Bounds on the spread of a 2b₁ hole in thioketene

Thioketene, H₂CCS, is planar (yz), with C–C′–S in that order along the twofold axis z. It has C–H = 1.09 Å, C–C′ = 1.31 Å, C′–S = 1.56 Å and ∠HCC′ = 121°. Ĥ is the Coulomb Hamiltonian of 10 electrons (20 more are frozen) in 8 orbitals: 2b₂² 9a₁² 2b₁² 3b₂² 3b₁² of Hartree–Fock (RHF) in cc-pVDZ, and the span of their 3 most occupied MP2 natural virtuals. Its rounded integrals define a finite-basis problem, not the continuum one. Energies are in eV, with totals counted from E(RHF) = −474.381 Eh. The Fock levels are 2b₂ −16.95 (49% on C), 9a₁ −15.91 (65% on S), 2b₁ −13.58 (46% on C′), 3b₂ −11.51 (65% on S), 3b₁ −8.88 (56% on S), 4b₂ 3.72 (61% on C′), 4b₁ 6.21 (48% on C′) and 10a₁ 11.96 (62% on S). Percentages are uncertified weights of orbitals on sets of like atoms and, below, of vectors in excitations i → a of the RHF determinant (only the largest are listed).

ψ is the lowest of 326 ¹A₁ states (in C₂v). An electron is suddenly removed from 2b₁. Bound the probability F(t) that the ion is left less than t above ψ, from k Lanczos steps on the normalized hole state. Their diagonal and off-diagonal elements a_k and b_k are fixed by its first 2k energy moments (ψ comes from an untimed, verified diagonalization). Bounds are rounded outwards. Widths are taken from the printed bounds; other table entries, intermediate steps and diagnostics use unrounded values.

The 2b₁ spin orbital has occupation 0.9861, and its hole spreads over 602 ²B₁ states with mean a₁ = 13.778, against Koopmans' 13.58. The variance, b₁² = 3.836², is 21% 3b₁² → 4b₁, 21% 3b₂ 3b₁ → 4b₂ and 15% 9a₁ 2b₁ → 10a₁. By Cantelli, F(10) ≤ 3.836²/(3.836² + 3.778²) ≈ 0.508 and F(22) ≥ 8.222²/(3.836² + 8.222²) ≈ 0.821.

With a₂ = 26.623 and b₂ = 9.834, the orthonormal polynomials at t = 16 are p₁ = 2.222/3.836 = 0.5792 and p₂ = (−10.623×0.5792 − 3.836)/9.834 = −1.0157. So a line at 16 can hold at most 1/(1 + 0.5792² + 1.0157²) ≈ 0.423. It does so when the Lanczos matrix is extended to 3×3 with the diagonal element 16 − 9.834×0.5792/(−1.0157) ≈ 21.6, which gives the rounded weights 0.5566 at 11.3, 0.4224 at 16 and 0.0210 at 34.7. By the Chebyshev–Markov–Stieltjes inequalities, its weight below t, without and with that line, encloses the true one: F(16) is in [0.556, 0.979]. No gap is needed.

The chain goes on with (a, b) = (36.8, 14.3), (46.2, 16.0), …, and 32 steps take 38 ms. The table bounds F(t), and its last row the most that any cell of a fine partition of the energy axis can hold:
t | k = 1 | k = 2 | k = 4 | k = 8 | k = 16 | k = 32
10 | [0, 0.508] | [0, 0.279] | [0, 0.072] | [0, 0.010] | [0, 0.003] | [0.001, 0.002]
12 | [0, 0.824] | [0, 0.767] | [0, 0.731] | [0, 0.702] | [0, 0.435] | [0.001, 0.002]
13 | [0, 0.961] | [0.002, 0.953] | [0.204, 0.882] | [0.538, 0.822] | [0.740, 0.785] | [0.766, 0.767]
14 | [0.003, 1] | [0.149, 0.971] | [0.526, 0.898] | [0.692, 0.839] | [0.762, 0.798] | [0.766, 0.768]
15 | [0.092, 1] | [0.383, 0.976] | [0.659, 0.914] | [0.735, 0.861] | [0.769, 0.823] | [0.790, 0.792]
16 | [0.251, 1] | [0.556, 0.979] | [0.722, 0.931] | [0.757, 0.890] | [0.781, 0.845] | [0.821, 0.824]
18 | [0.547, 1] | [0.737, 0.986] | [0.783, 0.968] | [0.792, 0.958] | [0.811, 0.929] | [0.823, 0.838]
22 | [0.821, 1] | [0.862, 0.996] | [0.882, 0.992] | [0.924, 0.984] | [0.952, 0.975] | [0.960, 0.971]
any one line | ≤ 1 | ≤ 0.96 | ≤ 0.86 | ≤ 0.80 | ≤ 0.78 | ≤ 0.77

Diagonalization (uncertified) finds the main lines 0.77 at 12.10 (72% 2b₁ hole), 0.033 at 15.54 (49% 3b₁² → 4b₁), 0.050 at 18.23 (48% 2b₁ 3b₂ → 4b₂) and 0.078 at 18.60 (31% 3b₂ 3b₁ → 4b₂). By k = 32, at least 23% of the 2b₁ hole is provably outside its strongest line.

For each hole, the same bounds on F at a window's two ends bound the weight in it:
hole | occupation | a₁ | b₁ | k | heaviest Ritz line | window | weight in it
2b₂ | 0.997 | 16.91 | 4.06 | 32 | 0.840 at 15.40 | 13 to 17 | [0.843, 0.851]
9a₁ | 0.989 | 16.24 | 2.39 | 32 | 0.952 at 15.73 | 14 to 18 | [0.952, 0.953]
2b₁ | 0.986 | 13.78 | 3.84 | 32 | 0.766 at 12.10 | 10 to 14 | [0.765, 0.767]
3b₂ | 0.974 | 12.05 | 2.95 | 32 | 0.942 at 11.42 | 9 to 13 | [0.942, 0.943]
3b₁ | 0.979 | 9.22 | 3.50 | 32 | 0.952 at 8.49 | 6 to 10 | [0.951, 0.952]